Local-energy lower bounds in the triplet M = 0⁺ sector of charges −1, −1, +3/2 with masses 1, 1, 3 in a plane

Particles 1, 2 and 3 have charges −1, −1, +3/2 and masses 1, 1, 3, and move in a continuous plane, with 1/r potentials. The first two are identical, with spin ½. With ħ = 1,
H = p₁²/2 + p₂²/2 + p₃²/6 − 1.5/r₁ − 1.5/r₂ + 1/r₁₂,
where r₁ and r₂ are measured from particle 3 and p₃ = −p₁ − p₂.
The triplet M = 0⁺ sector has angular momentum 0, even parity under reflection and antisymmetry in the positions of 1 and 2. Its continuum starts at E∞ = −3.375, the 1s energy of the pair (1, 3), whose reduced mass is 0.75. Bound the bottom E₁ of its spectrum from below without knowing any higher level, with gaps relative to the binding energy B = E∞ − E₁.

Bounds and the final range are rounded outwards (lower ends down, upper ends up). Gaps come from the printed numbers.

Barta's inequality. Exchange symmetry forces a node on r₁ = r₂. Take φ = N exp(−S) with N = (r₂² − r₁²), which needn't be normalizable. Writing ψ = φf gives ⟨H⟩ = ∫ |φ|² Σᵢ|∇ᵢf|²/(2mᵢ) + ⟨Hφ/φ⟩, so E₁ is at least the infimum of the local energy Hφ/φ = V + Σᵢ(ΔᵢS − |∇ᵢS|² + 2∇ᵢS·∇ᵢN/N)/(2mᵢ), as the kinetic energy annihilates N. The poles of the potential V cancel if S's slope in each distance is exactly that pair's reduced mass times its attraction, divided by ½ (in a plane) plus the order of N's zero where that pair meets, here 0.75 × 1.5/0.5 and −0.5 × 1/1.5. That gives S₀ = 2.25r₁ + 2.25r₂ − (1/3)r₁₂ and, with θᵢ the angle at particle i,
Hφ/φ = −247/36 + 0.75 cos θ₁ + 0.75 cos θ₂ − 1.6875 cos θ₃ + (6 + 1.5 cos θ₃)/(r₁ + r₂),
whose last term is positive and vanishes far out. The rest is least on a straight line, since a stationary triangle would need all three cosines' coefficients to share a strict sign. With particle 1, 2 or 3 in the middle it is −1231/144, −1231/144 or −529/144, so E₁ ≥ −1231/144. Dropping the repulsion and p₃² gives −5, which is better. From above, 142 Hylleraas terms give E₁ ≤ −3.44123, which sets the scale B ≈ 0.06623.

Cubic corrections. Take S = S₀ + P/(ℓ² + r₁² + r₂²) with ℓ = 4, where the cubic P leaves those slopes unchanged wherever two particles meet. Hφ/φ is concave in P, so the best P solves a convex problem. Its terms were dropped one at a time, always the one least missed on a sample of triangles. The table admits them in the reverse order, and gives the best bound so far:
term added | E₁ ≥ | gap/B
(r₁³ + r₂³) | −6.4 | 45
(r₁ + r₂)(r₁r₂ − r₁₂²) | −4.85 | 21
r₁₂³ | −4.51 | 16
r₁₂² | −4.278 | 13
(r₁² + r₂²) | −4.267 | 12
[r₁r₂(r₁ + r₂ − r₁₂) + r₁₂(r₁² + r₂²)/2] | −4.263 | 12
With all the terms, ℓ = 0.3 gives −4.92, ℓ = 0.7 gives −4.68 and ℓ = 2 gives −4.315.

Certificates. Clearing denominators turns Hφ/φ − E into a polynomial of degree 12, and its Bernstein coefficients are checked to be nonnegative on boxes of size and shape that cover all triangles, however large. With P's coefficients rounded, which can cost a little,
P = −1.8(r₁³ + r₂³) proves E₁ ≥ −6.4;
P = −1.2(r₁³ + r₂³) − 0.23(r₁ + r₂)(r₁r₂ − r₁₂²) proves E₁ ≥ −4.85;
P = 0.46r₁₂² − 1.8(r₁³ + r₂³) − 0.31r₁₂³ − 0.54(r₁ + r₂)(r₁r₂ − r₁₂²) proves E₁ ≥ −4.311. On a few triangles, the local energy of S₀ compares as follows with that for the last P, whose three parts use the unrounded slopes:
r₁, r₂, r₁₂ | Hφ/φ for S₀ | S's three slopes | V | terms linear in S | quadratic term | Hφ/φ
1, 2, 2 | −4.31 | 1.95, 1.32, −0.114 | −1.75 | 1.64 | −3.74 | −3.85
1, 2, 3 | −2.17 | 2.06, 1.41, −0.138 | −1.92 | 1.13 | −2.72 | −3.51
1, 5, 4 | −7.30 | 2.11, 0.254, 0.0171 | −1.550 | 1.388 | −3.153 | −3.315
1, 5, 6 | −2.92 | 2.33, 0.359, −0.0733 | −1.63 | 1.10 | −3.25 | −3.78
4, 5, 1 | −7.72 | 1.19, 0.691, −0.163 | 0.33 | −0.46 | −1.65 | −1.78
6, 8, 10 | −5.38 | 1.35, 0.526, 0.248 | −0.34 | −0.37 | −1.76 | −2.47

What holds the cubic bound down at ℓ = 4. The dual optimum (uncertified) is a distribution over the triangles where Hφ/φ is least, here with r₁ ≤ r₂. Each row merges nearby triangles and shows the heaviest:
weight | r₁, r₂, r₁₂
46% | infinitely large, as ≈ 0 : 1.00 : 1.00 (flat)
40% | 6.2, 21.3, 27.5 (flat)
14% | 0.26, 2.10, 1.84 (flat)
< 1% | all others

Higher degrees. Take S = S₀ + P/(ℓ² + r₁² + r₂²)ⁿ, with P of degree 2n + 1 and ℓ from a coarse scan:
n | coefficients | ℓ | E₁ ≥ | gap/B | seconds
1 | 6 | 4 | −4.263 | 12 | 0.3
2 | 23 | 4 | −3.4925 | 0.77 | 2
3 | 55 | 4 | −3.44903 | 0.12 | 8
4 | 106 | 3 | −3.44324 | 0.030 | 50
So −3.44324 ≤ E₁ ≤ −3.44123. The binding energy lies between 0.06623 and 0.06824.